A lower bound from overlapping impurity models for a 10-site piece of the triangular lattice in the Hubbard model

The sites, with one orbital each, lie on a triangular grid:

 1   2
   3   4   5
     6   7   8   9
              10

The 16 nearest-neighbour bonds are 1–2–3–4–5, 6–7–8–9–10, 1–3, 2–4, 3–6, 4–6, 4–7, 5–7, 5–8 and 8–10. The Hamiltonian is H = −Σ tᵢⱼhᵢⱼ + U Σ nᵢ↑nᵢ↓, where hᵢⱼ = Σσ (c†ᵢσ cⱼσ + h.c.) hops along a bond. The hopping tᵢⱼ is −0.5 on 7–8, and −1 on the other bonds, with U = 2.

We bound E₀, the lowest energy of this finite lattice model with five electrons, by writing H as small impurity models plus free electrons.

Bounds are rounded outwards (lower ones down, upper ones up, after a tiny safety margin that can shift even round values). Gaps and their percentages come from the printed numbers.

The one-electron levels are −2.005, −1.773, −1.329, −1, −0.918, −0.497, 0.311, 1.463, 2.272 and 3.476, so five free electrons leave an open shell, with one in the orbital at −1.329. The best determinant found gives −7.536 and a Lanczos vector of spin 1/2 over 5400 determinants gives E₀ ≤ −7.853. The difference, 0.317, serves as the correlation energy.

Let P be the spin-summed density matrix of free electrons at a temperature τ. For τ = 1, the best of seven tried for single sites, the chemical potential is −1.74 and the occupations, each rounded from its full value, are 1.13, 1.02, 0.80, 0.65, 0.61, 0.45, 0.23, 0.08, 0.04 and 0.01. In P, site i is tied to just one other orbital, its bath fᵢ ∝ Σ Pᵢⱼcⱼ over j ≠ i. Since 2n↑n↓ = (n − 1)² + (n − 1), we take from H, for each site, the two-orbital piece (nᵢ − 1)² − vΣσ(c†ᵢσfᵢσ + h.c.) + a(nᵢ − 1) + b(Σσ f†ᵢσfᵢσ − 1), with fᵢ normalized. What remains has no interaction, and the lowest energies of all the parts add up to a lower bound, although the fᵢ overlap. A piece's lowest energy is taken over all electron numbers. Below, fᵢ is row i of 100P, rounded and without its smallest entries, for the first of the equivalent sites; v, a and b are tuned; and the slack is the piece's mean in the symmetry-averaged trial state less its bound.

sites | fᵢ ∝ | v | a | b | energy ≥ | slack
1 | −22c₃ − 21c₂ + 12c₄ + 5c₆ − 2c₇ | 0.46 | 1.5 | 0.25 | −0.8517 | 0.027
2 | −24c₄ − 21c₁ − 16c₃ + 12c₆ + 5c₅ + 4c₇ | 0.5 | 1.32 | 0.3 | −0.8101 | 0.042
3 | −24c₆ − 22c₁ − 17c₄ − 16c₂ + 11c₇ + 4c₅ | 0.73 | 1.3 | 0.51 | −1.1478 | 0.021
4 | −24c₂ − 23c₅ − 17c₃ − 17c₆ − 17c₇ + 12c₁ + 9c₈ | 0.72 | 1.19 | 0.53 | −1.0998 | 0.036
5 | −25c₈ − 23c₄ − 19c₇ + 12c₆ + 6c₉ + 6c₁₀ + 5c₂ + 4c₃ | 0.62 | 1.35 | 0.4 | −0.9960 | 0.031
6 | −24c₃ − 23c₇ − 17c₄ + 12c₂ + 12c₅ + 5c₁ + 2c₈ | 0.61 | 1.31 | 0.4 | −0.9667 | 0.025
7 | −23c₆ − 19c₅ − 17c₄ + 11c₃ − 8c₈ + 4c₂ + 3c₉ + 3c₁₀ − 2c₁ | 0.66 | 1.44 | 0.42 | −1.0924 | 0.018
8 | −25c₅ − 21c₉ − 21c₁₀ + 9c₄ − 8c₇ + 2c₆ | 0.51 | 1.15 | 0.33 | −0.7579 | 0.049
9, 10 | −21c₈ − 20c₁₀ + 6c₅ + 3c₇ | 0 | 1 | 0 | −0.0001 | 0.001

The 10 pieces add up to at least −7.7226. H's one-body matrix less theirs has eigenvalues e = −2.392, −2.169, −2.046, −2.042, −2.040, −2, −1.844, −1.459, −0.262 and 0.554, and the remainder is Σ e(n − 1) over those orbitals, plus (U/2)(5 − 10) = −5. With 5 electrons Σ e(n − 1) is at least 4.531, so E₀ ≥ −5 + 4.531 − 7.7226 = −8.1916. The 10 pieces' slacks add up to 0.251, which is 74% of the 0.3386 between this and the upper bound.

With P unrounded, τ sets how far the baths reach. A piece can also be a bond with its baths (orthogonalized to it and each other), any one-body terms and tuned shares of U. Each bound is found and verified in about 0.3 s for sites and 2.2 s for bonds, and gaps are shares of the correlation energy.

τ | neighbours' share of Σ Pᵢⱼ², i ≠ j | E₀ ≥ from 10 sites | gap | E₀ ≥ from 16 bonds | gap
0.1 | 61% | −8.354 | 158% | −8.179 | 103%
0.2 | 63% | −8.345 | 155% | −8.171 | 100%
0.3 | 68% | −8.315 | 146% | −8.155 | 95%
0.5 | 76% | −8.249 | 125% | −8.134 | 89%
0.7 | 82% | −8.206 | 111% | −8.111 | 81%
1 | 89% | −8.184 | 104% | −8.094 | 76%
2 | 97% | −8.231 | 119% | −8.109 | 81%

Without baths, the bounds and gaps are −8.886 (326%) for sites, −8.759 (286%) for bonds, −8.594 (234%) for triples and −8.276 (133%) for connected sets of four. At best, −8.094 ≤ E₀ ≤ −7.853. At other U, the best of those temperatures give:

U | best determinant | E₀ ≤ | τ | E₀ ≥ from sites | gap | τ | E₀ ≥ from bonds | gap
0.5 | −8.5317 | −8.5552 | 1 | −8.6745 | 508% | 0.1 | −8.6169 | 263%
1 | −8.187 | −8.277 | 1 | −8.485 | 231% | 1 | −8.416 | 154%
4 | −7.099 | −7.450 | 1 | −7.906 | 130% | 1 | −7.775 | 93%
8 | −7.024 | −7.205 | 1 | −7.781 | 318% | 1 | −7.618 | 228%